Thermal correlation of the spin-½ XYZ model on the hyperoctagon lattice at T = 16

The infinite hyperoctagon lattice has sites A, B, C and D in each cell (x,y,z). The bonds are A–B, A–C(1,0,0), A–D(0,0,−1), B–C, B–D, C–D(0,1,0) and their translates, where a bare letter means cell 0. Each site has Pauli matrices X, Y, Z, and H is the sum of XᵢXⱼ + 2 YᵢYⱼ + 4 ZᵢZⱼ over bonds. Bound ⟨Z₁Z₂⟩, where spin 1 is on A and spin 2 is on B, in any equilibrium state at temperature T = 16 that has all of H's symmetries.

Bounds are rounded outwards (lower ones down, upper ones up), unless marked "about". Gaps come from the printed numbers.

In equilibrium no local operator a can lower the free energy, which gives the energy–entropy balance ⟨a†[H,a]⟩/T ≥ ⟨a†a⟩ ln(⟨a†a⟩/⟨aa†⟩). The right side is convex, and so at least its tangent (1 + t)⟨a†a⟩ − c⟨aa†⟩ whenever c ≥ eᵗ.

Number the nearby sites 3 = C(1,0,0), 4 = D(0,0,−1), 5 = C, 6 = D. Then [H, X₁] = −4iZ₁Y₂ + 8iY₁Z₂ − 4iZ₁Y₃ + 8iY₁Z₃ − 4iZ₁Y₄ + 8iY₁Z₄ and [H, Z₁] = −2iY₁X₂ + 4iX₁Y₂ − 2iY₁X₃ + 4iX₁Y₃ − 2iY₁X₄ + 4iX₁Y₄, and so on. Symmetry, with complex conjugation, reduces the averages needed below to m₁ = ⟨Z₁Z₂⟩, m₂ = ⟨X₁X₂⟩, m₃ = ⟨Y₁Y₂⟩, m₄ = ⟨Z₂Z₃⟩, m₅ = ⟨Y₂Y₃⟩ and m₆ = ⟨X₂X₃⟩. Each inequality is scaled to whole numbers.

For a lower bound:
a = X₁X₂ − Y₁Y₂ has ⟨a†a⟩ = 2 + 2m₁, ⟨aa†⟩ = 2 + 2m₁ and ⟨a†[H,a]⟩ = −64m₁ − 8m₂ − 16m₃ − 64m₄, and with t = 0, c = 1 gives −8m₁ − m₂ − 2m₃ − 8m₄ ≥ 0.
a = X₂ + X₁ + iY₁Z₂ + iZ₁Y₂ has ⟨a†a⟩ = 4 − 4m₁ + 4m₂ + 4m₃, ⟨aa†⟩ = 4 + 4m₁ + 4m₂ − 4m₃ and ⟨a†[H,a]⟩ = 16 − 80m₁ − 16m₃ + 64m₄ − 32m₅ − 16m₆, and with t = 1, c = 11/4 gives 4 + 14m₁ + 3m₂ − 20m₃ + 4m₄ − 2m₅ − m₆ ≥ 0.
a = X₂ − X₁ − iY₁Z₂ + iZ₁Y₂ has ⟨a†a⟩ = 4 − 4m₁ − 4m₂ − 4m₃, ⟨aa†⟩ = 4 + 4m₁ − 4m₂ + 4m₃ and ⟨a†[H,a]⟩ = 48 − 112m₁ − 64m₂ − 80m₃ + 64m₄ + 32m₅ + 16m₆, and with t = 3/2, c = 9/2 gives 11 + 21m₁ − 12m₂ + 23m₃ + 4m₄ + 2m₅ + m₆ ≥ 0.
a = −iY₂ + X₁Z₂ + iY₁ − Z₁X₂ has ⟨a†a⟩ = 4 − 4m₁ − 4m₂ − 4m₃, ⟨aa†⟩ = 4 + 4m₁ + 4m₂ − 4m₃ and ⟨a†[H,a]⟩ = 40 − 104m₁ − 56m₂ − 72m₃ + 64m₄ + 32m₅ + 16m₆, and with t = 3/2, c = 9/2 gives 21 + 43m₁ + 49m₂ − 25m₃ + 8m₄ + 4m₅ + 2m₆ ≥ 0.
The positive operator (1 − X₂X₃)(1 − Y₂Y₃) gives 1 − m₄ − m₅ − m₆ ≥ 0.
Added with weights 14, 11, 14, 3, 9, these make 270 + 465m₁ − 2m₂ − m₃ + 3m₄ + 9m₅ ≥ 0. As no m exceeds 1 in size, m₁ ≥ −19/31, about −0.613.

For an upper bound:
a = X₁X₂ + Y₁Y₂ has ⟨a†a⟩ = 2 − 2m₁, ⟨aa†⟩ = 2 − 2m₁ and ⟨a†[H,a]⟩ = −64m₁ − 8m₂ − 16m₃ + 64m₄, and with t = 0, c = 1 gives −8m₁ − m₂ − 2m₃ + 8m₄ ≥ 0.
a = −iY₂ + X₁Z₂ − iY₁ + Z₁X₂ has ⟨a†a⟩ = 4 + 4m₁ − 4m₂ + 4m₃, ⟨aa†⟩ = 4 − 4m₁ + 4m₂ + 4m₃ and ⟨a†[H,a]⟩ = −24 − 88m₁ + 8m₂ − 56m₃ − 64m₄ − 32m₅ + 16m₆, and with t = −1/8, c = 23/26 gives −19 − 163m₁ + 98m₂ − 45m₃ − 52m₄ − 26m₅ + 13m₆ ≥ 0.
a = −iY₂ − X₁Z₂ + iY₁ + Z₁X₂ has ⟨a†a⟩ = 4 + 4m₁ + 4m₂ − 4m₃, ⟨aa†⟩ = 4 − 4m₁ − 4m₂ − 4m₃ and ⟨a†[H,a]⟩ = −40 − 104m₁ − 56m₂ + 8m₃ − 64m₄ + 32m₅ − 16m₆, and with t = −1/8, c = 23/26 gives −32 − 176m₁ − 137m₂ + 6m₃ − 52m₄ + 26m₅ − 13m₆ ≥ 0.
a = X₂ + X₁ − iY₁Z₂ − iZ₁Y₂ has ⟨a†a⟩ = 4 + 4m₁ + 4m₂ − 4m₃, ⟨aa†⟩ = 4 − 4m₁ + 4m₂ + 4m₃ and ⟨a†[H,a]⟩ = −16 − 80m₁ − 32m₂ − 16m₃ − 64m₄ + 32m₅ − 16m₆, and with t = 1/4, c = 9/7 gives −6 − 106m₁ − 13m₂ + 64m₃ − 28m₄ + 14m₅ − 7m₆ ≥ 0.
Added with weights 53, 4, 2, 4, these make −164 − 1852m₁ + 13m₂ − 18m₃ + 4m₅ − 2m₆ ≥ 0. As no m exceeds 1 in size, m₁ ≤ −127/1852, about −0.069.

Imposing this for every a on k connected sites, at 12 equally spaced t up to ±1.1, with stationarity and positive density matrices on k + 1 sites, is a semidefinite program. Gaps are relative to the size of a 14-site cluster's uncertified −0.24.
k | shapes of k sites | unknown averages | m₁ ≥ | m₁ ≤ | gap | time
1 | 1 | 3 | −1.000 | 0.146 | 478% | 0.1 s
2 | 1 | 6 | −0.613 | −0.090 | 218% | 0.1 s
3 | 1 | 51 | −0.484 | −0.128 | 148% | 1 s

At k = 3, the range is [−1.000, 1.000] without the balance inequalities, [−0.966, −0.127] with only the negative t, [−0.486, −0.116] with only the positive t, and [−0.552, −0.126] with four t up to ±0.9. Leaving out stationarity gives [−0.488, −0.128]. At other temperatures, with the t spaced to suit, it is [−0.074, −0.054] at T = 64, [−0.177, −0.092] at T = 32, [−0.945, −0.140] at T = 8 and [−0.974, −0.135] at T = 4.